Thermal correlation of the spin-½ XYZ model on the kagome lattice at T = 25

The infinite kagome lattice has sites A, B and C in each cell (x,y). The bonds are A–B, A–B(−1,0), A–C, A–C(0,−1), B–C, B–C(1,−1) and their translates, where a bare letter means cell 0. Each site has Pauli matrices X, Y, Z, and H is the sum of −XᵢXⱼ − 2 YᵢYⱼ − 4 ZᵢZⱼ over bonds. Bound ⟨Z₁Z₂⟩, where spin 1 is on A and spin 2 is on B, in any equilibrium state at temperature T = 25 that has all of H's symmetries.

Bounds are rounded outwards (lower ones down, upper ones up), unless marked "about". Gaps come from the printed numbers.

In equilibrium no local operator a can lower the free energy, which gives the energy–entropy balance ⟨a†[H,a]⟩/T ≥ ⟨a†a⟩ ln(⟨a†a⟩/⟨aa†⟩). The right side is convex, and so at least its tangent (1 + t)⟨a†a⟩ − c⟨aa†⟩ whenever c ≥ eᵗ.

Number the nearby sites 3 = B(−1,0), 4 = C, 5 = C(0,−1), 6 = A(1,0), 7 = C(1,−1). Then [H, X₁] = 4iZ₁Y₂ − 8iY₁Z₂ + 4iZ₁Y₃ − 8iY₁Z₃ + 4iZ₁Y₄ − 8iY₁Z₄ + 4iZ₁Y₅ − 8iY₁Z₅ and [H, Z₁] = 2iY₁X₂ − 4iX₁Y₂ + 2iY₁X₃ − 4iX₁Y₃ + 2iY₁X₄ − 4iX₁Y₄ + 2iY₁X₅ − 4iX₁Y₅, and so on. Symmetry, with complex conjugation, reduces the averages needed below to m₁ = ⟨Z₁Z₂⟩, m₂ = ⟨X₁X₂⟩, m₃ = ⟨Y₁Y₂⟩, m₄ = ⟨Z₂Z₃⟩, m₅ = ⟨Z₂Z₅⟩, m₆ = ⟨X₂X₃⟩, m₇ = ⟨X₂X₅⟩, m₈ = ⟨Y₂Y₃⟩ and m₉ = ⟨Y₂Y₅⟩. Each inequality is scaled to whole numbers.

For a lower bound:
a = X₁X₂ − Y₁Y₂ has ⟨a†a⟩ = 2 + 2m₁, ⟨aa†⟩ = 2 + 2m₁ and ⟨a†[H,a]⟩ = 128m₁ + 12m₂ + 24m₃ + 32m₄ + 32m₅, and with t = 0, c = 1 gives 32m₁ + 3m₂ + 6m₃ + 8m₄ + 8m₅ ≥ 0.
a = −iY₂ − X₁Z₂ − iY₁ has ⟨a†a⟩ = 3 − 2m₁ + 2m₂ + 2m₃, ⟨aa†⟩ = 3 + 2m₁ − 2m₂ + 2m₃ and ⟨a†[H,a]⟩ = −12 + 76m₁ + 12m₂ + 12m₃ − 16m₄ − 16m₅ + 4m₆ + 4m₇, and with t = 0, c = 1 gives −3 + 44m₁ − 22m₂ + 3m₃ − 4m₄ − 4m₅ + m₆ + m₇ ≥ 0.
a = X₂ + X₁ + iY₁Z₂ + iZ₁Y₂ has ⟨a†a⟩ = 4 − 4m₁ + 4m₂ + 4m₃, ⟨aa†⟩ = 4 + 4m₁ + 4m₂ − 4m₃ and ⟨a†[H,a]⟩ = −16 + 80m₁ + 16m₂ + 48m₃ − 32m₄ − 32m₅ + 8m₆ + 8m₇ + 16m₈ + 16m₉, and with t = 1/4, c = 9/7 gives −87 + 2335m₁ + 137m₂ − 1439m₃ − 224m₄ − 224m₅ + 56m₆ + 56m₇ + 112m₈ + 112m₉ ≥ 0.
a = −iY₂ + X₁Z₂ + iY₁ − Z₁X₂ has ⟨a†a⟩ = 4 − 4m₁ − 4m₂ − 4m₃, ⟨aa†⟩ = 4 + 4m₁ + 4m₂ − 4m₃ and ⟨a†[H,a]⟩ = −40 + 104m₁ + 56m₂ + 72m₃ − 32m₄ − 32m₅ − 8m₆ − 8m₇ − 16m₈ − 16m₉, and with t = −1/4, c = 11/14 gives −255 + 1803m₁ + 1467m₂ + 479m₃ − 224m₄ − 224m₅ − 56m₆ − 56m₇ − 112m₈ − 112m₉ ≥ 0.
Added with weights 642, 570, 6, 7, these make −4017 + 72255m₁ + 477m₂ + 281m₃ − 56m₄ − 56m₅ + 514m₆ + 514m₇ − 112m₈ − 112m₉ ≥ 0. As no m exceeds 1 in size, m₁ ≥ 379/14451, about 0.026.

For an upper bound:
a = X₁X₂ + Y₁Y₂ has ⟨a†a⟩ = 2 − 2m₁, ⟨aa†⟩ = 2 − 2m₁ and ⟨a†[H,a]⟩ = 64m₁ + 12m₂ + 24m₃ − 32m₄ − 32m₅, and with t = 0, c = 1 gives 16m₁ + 3m₂ + 6m₃ − 8m₄ − 8m₅ ≥ 0.
a = −iY₂ + X₁Z₂ − iY₁ + Z₁X₂ has ⟨a†a⟩ = 4 + 4m₁ − 4m₂ + 4m₃, ⟨aa†⟩ = 4 − 4m₁ + 4m₂ + 4m₃ and ⟨a†[H,a]⟩ = 24 + 152m₁ − 8m₂ + 88m₃ + 32m₄ + 32m₅ − 8m₆ − 8m₇ + 16m₈ + 16m₉, and with t = 1, c = 11/4 gives 99 − 323m₁ + 467m₂ + 163m₃ + 32m₄ + 32m₅ − 8m₆ − 8m₇ + 16m₈ + 16m₉ ≥ 0.
a = −iY₂ − X₁Z₂ + iY₁ + Z₁X₂ has ⟨a†a⟩ = 4 + 4m₁ + 4m₂ − 4m₃, ⟨aa†⟩ = 4 − 4m₁ − 4m₂ − 4m₃ and ⟨a†[H,a]⟩ = 40 + 168m₁ + 72m₂ − 8m₃ + 32m₄ + 32m₅ + 8m₆ + 8m₇ − 16m₈ − 16m₉, and with t = 1, c = 11/4 gives 115 − 307m₁ − 403m₂ − 83m₃ + 32m₄ + 32m₅ + 8m₆ + 8m₇ − 16m₈ − 16m₉ ≥ 0.
a = X₂ − X₁ + iY₁Z₂ − iZ₁Y₂ has ⟨a†a⟩ = 4 + 4m₁ − 4m₂ + 4m₃, ⟨aa†⟩ = 4 − 4m₁ − 4m₂ − 4m₃ and ⟨a†[H,a]⟩ = 48 + 176m₁ − 32m₂ + 112m₃ + 32m₄ + 32m₅ − 8m₆ − 8m₇ + 16m₈ + 16m₉, and with t = 3/2, c = 9/2 gives 62 − 131m₁ − 58m₂ − 147m₃ + 8m₄ + 8m₅ − 2m₆ − 2m₇ + 4m₈ + 4m₉ ≥ 0.
Added with weights 93, 10, 11, 9, these make 2813 − 6298m₁ − 6m₂ − 48m₃ − 10m₆ − 10m₇ + 20m₈ + 20m₉ ≥ 0. As no m exceeds 1 in size, m₁ ≤ 2927/6298, about 0.465.

Imposing this for every a on k connected sites, at 12 equally spaced t up to ±0.6875, with stationarity and positive density matrices on k + 1 sites, is a semidefinite program. Gaps are relative to a 14-site cluster's uncertified 0.18.
k | shapes of k sites | unknown averages | m₁ ≥ | m₁ ≤ | gap | time
1 | 1 | 3 | −0.202 | 1.000 | 668% | 0.1 s
2 | 1 | 9 | 0.053 | 0.470 | 232% | 0.2 s
3 | 3 | 90 | 0.108 | 0.359 | 139% | 5 s
The short upper bound above beats the row k = 2, whose grid lacks its t = 0, 1 and 3/2.

At k = 3, the range is [−0.334, 0.998] without the balance inequalities, [0.107, 0.997] with only the negative t, [0.093, 0.359] with only the positive t, and [0.107, 0.382] with four t up to ±0.5625. Leaving out stationarity changes neither end by as much as 0.001. At other temperatures, with the t spaced to suit, it is [0.037, 0.049] at T = 100, [0.069, 0.116] at T = 50, [0.139, 0.867] at T = 25/2 and [0.139, 0.998] at T = 25/4.